A sum of squares for the cluster model in a field on an open chain of seven sites

Each site has a spin ½ with Pauli matrices X, Y, Z, and a string is a product of these. Enclose the lowest eigenvalue E₀ of
  (a) H = −3X₁Z₂ − 3Z₁X₂Z₃ − 3Z₂X₃Z₄ − 3Z₃X₄Z₅ − 3Z₄X₅Z₆ − 3Z₅X₆Z₇ − 3Z₆X₇ − 3Y₁ − Y₂ − Y₃ − Y₄ − Y₅ − Y₆ − 3Y₇
  (b) H = −4X₁Z₂ − Z₁X₂Z₃ − 4Z₂X₃Z₄ − Z₃X₄Z₅ − 4Z₄X₅Z₆ − Z₅X₆Z₇ − 4Z₆X₇ − 3Y₁ − 3Y₂ − 3Y₃ − 2Y₄ − 3Y₅ − 3Y₆ − 3Y₇

Bounds are rounded outwards (lower ones down, upper ones up). Unless stated otherwise, percentages come from the rounded numbers as printed.

(a) Giving each term its own lowest eigenvalue, E₀ ≥ −32. The aim is to write the energy as a constant plus squares A†A, whose means cannot be negative. H is unchanged by the site permutation (1 7)(2 6)(3 5). Average the ground state over the group that this generates, and write ≃ between operators that then have equal means. Then H ≃ −6X₁Z₂ − 6Z₁X₂Z₃ − 6Z₂X₃Z₄ − 3Z₃X₄Z₅ − 6Y₁ − 2Y₂ − 2Y₃ − Y₄. In A†A, two strings with real coefficients leave a cross term only if they commute, and a relative factor i reverses that. Take
  A₁ = 3 − 3Z₃X₄Z₅ + iZ₃Z₄Z₅
    A₁†A₁ = 19 − 18Z₃X₄Z₅ − 6Y₄
  A₂ = 6 − 6Z₁X₂Z₃ − 3Y₁ + iX₁X₂ + 2iZ₁Z₂Z₃
    A₂†A₂ = 86 − 72Z₁X₂Z₃ − 36Y₁ + 12Y₁Z₃ − 24Y₂ − 6Z₁X₂ + 12X₁Z₂Z₃ − 4Y₁Y₂Z₃
  A₃ = 6 − 6Z₂X₃Z₄ − 2Y₃ − Z₃
    A₃² = 77 − 72Z₂X₃Z₄ − 24Y₃ − 12Z₃
  A₄ = 9 − 6X₁Z₂ − 2Z₁X₂Z₃ − 4Y₁ + Z₃ − iX₁X₂
    A₄†A₄ = 139 − 108X₁Z₂ − 36Z₁X₂Z₃ − 72Y₁ + 18Z₃ + 24Y₁Y₂Z₃ − 12X₁Z₂Z₃ − 12Y₂ + 4Z₁X₂ − 12Y₁Z₃
Let W = 6A₁†A₁ + 2A₂†A₂ + 3A₃² + 2A₄†A₄, and compare it with the energy term by term:
operator | coefficient in W | in 36H
X₁Z₂ | 2·(−108) = −216 | −216
Z₁X₂Z₃ | 2·(−72) + 2·(−36) = −216 | −216
Z₂X₃Z₄ | 3·(−72) = −216 | −216
Z₃X₄Z₅ | 6·(−18) = −108 | −108
Y₁ | 2·(−36) + 2·(−72) = −216 | −216
Y₂ | 2·(−24) + 2·(−12) = −72 | −72
Y₃ | 3·(−24) = −72 | −72
Y₄ | 6·(−6) = −36 | −36
Y₁Z₃ | 2·12 + 2·(−12) = 0 | 0
Z₁X₂ | 2·(−6) + 2·4 = −4 | 0
X₁Z₂Z₃ | 2·12 + 2·(−12) = 0 | 0
Y₁Y₂Z₃ | 2·(−4) + 2·24 = 40 | 0
Z₃ | 3·(−12) + 2·18 = 0 | 0
1 | 6·19 + 2·86 + 3·77 + 2·139 = 795 | 0
So 36H ≃ W − 795 + 4Z₁X₂ − 40Y₁Y₂Z₃. As ⟨W⟩ ≥ 0 and no string's mean exceeds 1 in size, E₀ ≥ (−795 − 4 − 40)/36 = −839/36 ≥ −23.3056.

For an upper bound, start from the state with X₁Z₂ = Z₁X₂Z₃ = Z₂X₃Z₄ = Z₃X₄Z₅ = Z₄X₅Z₆ = Z₆X₇ = Z₅X₆Z₇ = 1. With c = cos θ and s = sin θ, U = exp(iθG/2) has U†PU = cP + i·sPG if P anticommutes with G. Apply U in turn for
  G = Z₆Z₇, c₁ = 15/17, s₁ = −8/17
  G = X₁X₂Z₃, c₂ = 15/17, s₂ = 8/17
Only products of the fixed strings have nonzero means in the starting state, so ⟨X₁Z₂⟩ = ⟨Z₁X₂Z₃⟩ = c₂ = 15/17, ⟨Z₂X₃Z₄⟩ = ⟨Z₃X₄Z₅⟩ = ⟨Z₄X₅Z₆⟩ = 1, ⟨Z₅X₆Z₇⟩ = ⟨Z₆X₇⟩ = c₁ = 15/17, ⟨Y₁⟩ = s₂ = 8/17, ⟨Y₂⟩ = ⟨Y₃⟩ = ⟨Y₄⟩ = ⟨Y₅⟩ = ⟨Y₆⟩ = 0, ⟨Y₇⟩ = −s₁ = 8/17. This gives ⟨H⟩ = −3·(15/17) − 3·(15/17) − 3 − 3 − 3 − 3·(15/17) − 3·(15/17) − 3·(8/17) − 3·(8/17) = −381/17 ≤ −22.4117.

Hence −23.3056 ≤ E₀ ≤ −22.4117, a gap of 4.0% of the trial energy's depth below the spectrum's mean (at 0). Numerically (uncertified) E₀ ≈ −22.7434, so the lower bound has 63% of the slack. Of the unrounded lower bound's slack in the ground state, in shares rounded to add up, the squares in turn hold 21%, 10%, 35%, 11%, and the leftover terms 23%.

(b) Term by term, E₀ ≥ −39. Average as before. Then H ≃ −8X₁Z₂ − 2Z₁X₂Z₃ − 8Z₂X₃Z₄ − Z₃X₄Z₅ − 6Y₁ − 6Y₂ − 6Y₃ − 2Y₄. Take
  A₁ = 2Z₅X₆Z₇ − 6Y₄ + 5Y₅ + Z₅ + 3iZ₂X₃X₄
    A₁†A₁ = 75 − 24Y₄Z₅X₆Z₇ + 4X₆Z₇ − 60Y₄Y₅ − 12Y₄Z₅ − 36Z₂X₃Z₄ ≃ 75 − 24Z₁X₂Z₃Y₄ + 4Z₁X₂ − 60Y₃Y₄ − 12Z₃Y₄ − 36Z₂X₃Z₄
  A₂ = 8 − 8X₁Z₂ − 6Y₂ + 3iZ₁Z₂ + 2iX₂X₃Z₄
    A₂†A₂ = 177 − 128X₁Z₂ − 96Y₂ − 48Y₁ + 32X₁Y₂X₃Z₄ + 36Z₁X₂ − 24Z₂X₃Z₄
  A₃ = 6Z₁X₂Z₃ − 2Z₂X₃Z₄ − 5Z₃ + 6iX₁X₂Z₃ + 4iZ₂Y₃Z₄
    A₃†A₃ = 117 − 24Z₁Y₂Y₃Z₄ − 60Z₁X₂ − 72Y₁ + 16Z₃ − 40Z₂X₃Z₄ − 48X₁Y₂X₃Z₄
  A₄ = 8 − 2Z₁X₂Z₃ − 4Z₂X₃Z₄ − 5Y₃ − 2Y₄ − Z₃
    A₄² = 114 − 32Z₁X₂Z₃ − 64Z₂X₃Z₄ − 80Y₃ − 32Y₄ − 16Z₃ + 16Z₁Y₂Y₃Z₄ + 8Z₁X₂Z₃Y₄ + 4Z₁X₂ + 20Y₃Y₄ + 4Z₃Y₄
  A₅ = 3 − 2Z₃X₄Z₅ − 2Y₅
    A₅² = 17 − 12Z₃X₄Z₅ − 12Y₅ ≃ 17 − 12Z₃X₄Z₅ − 12Y₃
Let W = A₁†A₁ + 3A₂†A₂ + 2A₃†A₃ + 3A₄² + 4A₅²:
operator | in W | in 48H
X₁Z₂ | 3·(−128) = −384 | −384
Z₁X₂Z₃ | 3·(−32) = −96 | −96
Z₂X₃Z₄ | −36 + 3·(−24) + 2·(−40) + 3·(−64) = −380 | −384
Z₃X₄Z₅ | 4·(−12) = −48 | −48
Y₁ | 3·(−48) + 2·(−72) = −288 | −288
Y₂ | 3·(−96) = −288 | −288
Y₃ | 3·(−80) + 4·(−12) = −288 | −288
Y₄ | 3·(−32) = −96 | −96
Z₁X₂Z₃Y₄ | −24 + 3·8 = 0 | 0
Z₁X₂ | 4 + 3·36 + 2·(−60) + 3·4 = 4 | 0
Y₃Y₄ | −60 + 3·20 = 0 | 0
Z₃Y₄ | −12 + 3·4 = 0 | 0
X₁Y₂X₃Z₄ | 3·32 + 2·(−48) = 0 | 0
Z₁Y₂Y₃Z₄ | 2·(−24) + 3·16 = 0 | 0
Z₃ | 2·16 + 3·(−16) = −16 | 0
1 | 75 + 3·177 + 2·117 + 3·114 + 4·17 = 1250 | 0
So 48H ≃ W − 1250 − 4Z₂X₃Z₄ − 4Z₁X₂ + 16Z₃. Thus E₀ ≥ (−1250 − 4 − 4 − 16)/48 = −637/24 ≥ −26.5417.

For an upper bound, start from the state with Y₁ = Y₂ = Y₃ = Y₄ = Y₅ = Y₆ = Y₇ = 1. Apply U in turn for
  G = Z₆Z₇, c₁ = 4/5, s₁ = 3/5
  G = X₁X₂, c₂ = 4/5, s₂ = −3/5
  G = Z₄Z₅Z₆, c₃ = 15/17, s₃ = 8/17
  G = Z₂Z₃Z₄, c₄ = 15/17, s₄ = 8/17
Then ⟨X₁Z₂⟩ = −s₂ = 3/5, ⟨Z₁X₂Z₃⟩ = ⟨Z₃X₄Z₅⟩ = ⟨Z₅X₆Z₇⟩ = 0, ⟨Z₂X₃Z₄⟩ = s₄ = 8/17, ⟨Z₄X₅Z₆⟩ = s₃ = 8/17, ⟨Z₆X₇⟩ = s₁ = 3/5, ⟨Y₁⟩ = c₂ = 4/5, ⟨Y₂⟩ = c₂c₄ = 12/17, ⟨Y₃⟩ = c₄ = 15/17, ⟨Y₄⟩ = c₃c₄ = 225/289, ⟨Y₅⟩ = c₃ = 15/17, ⟨Y₆⟩ = c₁c₃ = 12/17, ⟨Y₇⟩ = c₁ = 4/5. This gives ⟨H⟩ = −4·(3/5) − 4·(8/17) − 4·(8/17) − 4·(3/5) − 3·(4/5) − 3·(12/17) − 3·(15/17) − 2·(225/289) − 3·(15/17) − 3·(12/17) − 3·(4/5) ≤ −24.4512.

Hence −26.5417 ≤ E₀ ≤ −24.4512, a gap of 8.5% of the trial energy's depth below the spectrum's mean (at 0). Numerically E₀ ≈ −24.9347, so the lower bound has 77% of the slack. The squares hold 7%, 8%, 12%, 20%, 23%, and the leftover terms 30%.